The ground-state spin of spins 1/2 on a 12-site fragment of the face-centred cubic lattice

All 12 sites have spin s = 1/2. H = Σ J Sᵢ·Sⱼ over 17 bonds:
J = 1 on 1–2, 1–7, 2–7, 2–8, 3–5, 3–9, 4–5, 4–8, 4–9, 4–10, 5–9, 5–11, 6–11, 6–12, 8–9, 8–10, 11–12
Without diagonalizing, which total spin from 0 to 6 has the least energy E(S)? M is the total Sᶻ.

Bounds are rounded outwards (lower ones down, upper ones up). Differences and the percentage come from the printed bounds.

Lieb–Mattis fails on the loop 1–2–7–1, with its 3 antiferromagnetic bonds. A best collinear state turns 2, 5, 6, 9, 10 down and frustrates 1–7, 4–8, 5–9, 11–12, for an energy −4.25 + 2×1 = −2.25 and |M| = 1. Others tie with it at |M| = 0.

S(A) sums the spins on the sites A, and a ⊗ b → c gives the sizes of two spins and of their sum. In a coupled state Sᵢ acts as gᵢS(A) (projection theorem), with g = 1 at first. Joining A to B adds the energy K times the product S(A)·S(B), where K = Σ J gᵢgⱼ over the bonds between them:
  Align S(2,10) to 1: g = 1/2.
  Align S(3,4) to 1: g = 1/2.
  S₁ with S₇, 1/2 ⊗ 1/2 → 0: product (0 − 0.75 − 0.75)/2 = −0.75, K = 1, energy −0.75.
  S(2,10) with S₈, 1 ⊗ 1/2 → 1/2: product (0.75 − 2 − 0.75)/2 = −1, K = 2×1×(1/2) = 1, energy −1; g scales by (2 − 1)/0.75 = 4/3 and −1/3.
  S(2,8,10) with S₅, 1/2 ⊗ 1/2 → 1: product (2 − 0.75 − 0.75)/2 = 0.25, K = 0, energy 0; g scales by 1/2 and 1/2.
  S(3,4) with S₉, 1 ⊗ 1/2 → 1/2: product (0.75 − 2 − 0.75)/2 = −1, K = 2×1×(1/2) = 1, energy −1; g scales by (2 − 1)/0.75 = 4/3 and −1/3.
  S(2,5,8,10) with S₁₁, 1 ⊗ 1/2 → 1/2: product (0.75 − 2 − 0.75)/2 = −1, K = 1×(1/2) = 0.5, energy −0.5; g scales by (2 − 1)/0.75 = 4/3 and −1/3.
  S₆ with S₁₂, 1/2 ⊗ 1/2 → 0: product (0 − 0.75 − 0.75)/2 = −0.75, K = 1, energy −0.75.
  S(2,5,8,10,11) with S(3,4,9), 1/2 ⊗ 1/2 → 0: product (0 − 0.75 − 0.75)/2 = −0.75, K = 2×1×(2/3)×(2/3) + 1×(−1/3)×(2/3) + 1×(−2/9)×(2/3) + 1×(−1/3)×(−2/9) + 1×(4/9)×(2/3) = 8/9, energy −2/3.
So min E ≤ −2×0.75 − 2×1 − 0.5 − 2/3 = −14/3, with S = 0. A matrix-product state certifies E(0) ≤ −4.9041. Any sector with a lower bound above that is out.

Split H − 1.75M into solvable pieces, whose minima add up to a lower bound. M′ is a piece's own M:
  0.5 S₂·S₈ − 0.25M′ is least at 1/2 ⊗ 1/2 → 0: 0.5×(−0.75) − 0.25×0 = −0.375; likewise S₅·S₁₁
  0.5 S₃·S₅ − 0.5M′ is least at 1/2 ⊗ 1/2 → 0: 0.5×(−0.75) − 0.5×0 = −0.375; likewise S₈·S₁₀
  0.5 S₃·S₉ − 0.5M′ is least at 1/2 ⊗ 1/2 → 0: 0.5×(−0.75) − 0.5×0 = −0.375; likewise S₄·S₁₀
  0.5 S₅·S(4,11) is least at 1/2 ⊗ 1 → 1/2: 0.5×(−1) = −0.5; likewise S₈·S(2,9)
  0.5 S(1,2,7)² − 1.5M′ is least at spin 1/2: 0.5×0.75 − 1.5×(1/2) = −0.375; likewise S(6,11,12)²
  0.25 S(3,5,9)² − 0.75M′ is least at spin 1/2: 0.25×0.75 − 0.75×(1/2) = −0.1875; likewise S(4,8,10)²
  0.25 S(4,5,9)² − 0.25M′ is least at spin 1/2: 0.25×0.75 − 0.25×(1/2) = 0.0625; likewise S(4,8,9)²
Bonds in several pieces get their full J: 2×0.5 = 1 on 2–8, 3–5, 3–9, 4–5, 4–8, 4–9 (and bonds equivalent by symmetry). The pieces' fields total 1.5 on 1, 6, 7, 12; 1.5 + 0.25 = 1.75 on 2, 11; 0.75 + 2×0.5 = 1.75 on 3, 10; 0.75 + 0.5 + 2×0.25 = 1.75 on 4, 5, 8, 9. The field missing on single spins costs at most 4×0.25×(1/2) = 0.5. Subtract the squares' s(s+1) terms, 4.5. The sum is −2×0.375 − 2×0.375 − 2×0.375 − 2×0.5 − 2×0.375 − 2×0.1875 + 2×0.0625 − 0.5 − 4.5 = −9.25, so at M = S, E(S) ≥ −9.25 + 1.75S. That reaches −4.9041 at S ≈ 2.48, and excludes S ≥ 3.

A moment bound minimizes ⟨H⟩ requiring only ⟨O†O⟩ ≥ 0 for spin polynomials O of a given degree (at degree 3, scalars and vectors on connected sites), and that S² acts as S(S+1) in the moments used. Optimality adds two facts about a sector's lowest state: ⟨[H, Sᵢ·Sⱼ×Sₖ]⟩ = 0, and ⟨[O, [H, O]]⟩ ≥ 0 for O = Σ c Sᵢ·Sⱼ. Certified bounds on E(S) (costs are for S = 0), with a dash where one wasn't run:
S | multiplets | degree 1 (26 moments, <0.1 s) ≥ | degree 2 (430, 0.4 s) ≥ | + optimality (430, 0.7 s) ≥ | + degree 3 (813, 1 s) ≥ | trial ≤
0 | 132 | −7.5805 | −4.9100 | −4.9065 | −4.9042 | −4.9041
1 | 297 | −7.3713 | −4.7146 | −4.6938 | −4.6457 | −4.6442
2 | 275 | −6.8430 | −4.0674 | – | – | –
The spins not listed are already excluded.

Degree 1 removes none; degree 2 removes S = 1 and 2. E(0) is enclosed to 0.0001 (0.0020% of 4.9041). So the ground state has S = 0. The lowest level of another spin lies between −4.6457 + 4.9041 = 0.2584 and −4.6442 + 4.9042 = 0.26 higher. In H − hM, no higher spin crosses before h = 0.2584.

Uncertified, symmetrized ⟨Sᵢ·Sⱼ⟩ at S = 0 in the last relaxation (trial state in brackets), for one bond of each symmetry class: 0.00 (0.00) on 1–2, −0.75 (−0.75) on 1–7, −0.63 (−0.63) on 2–8, −0.21 (−0.21) on 3–5, −0.57 (−0.57) on 3–9, −0.26 (−0.26) on 4–5, 0.12 (0.12) on 4–8, −0.30 (−0.30) on 4–9.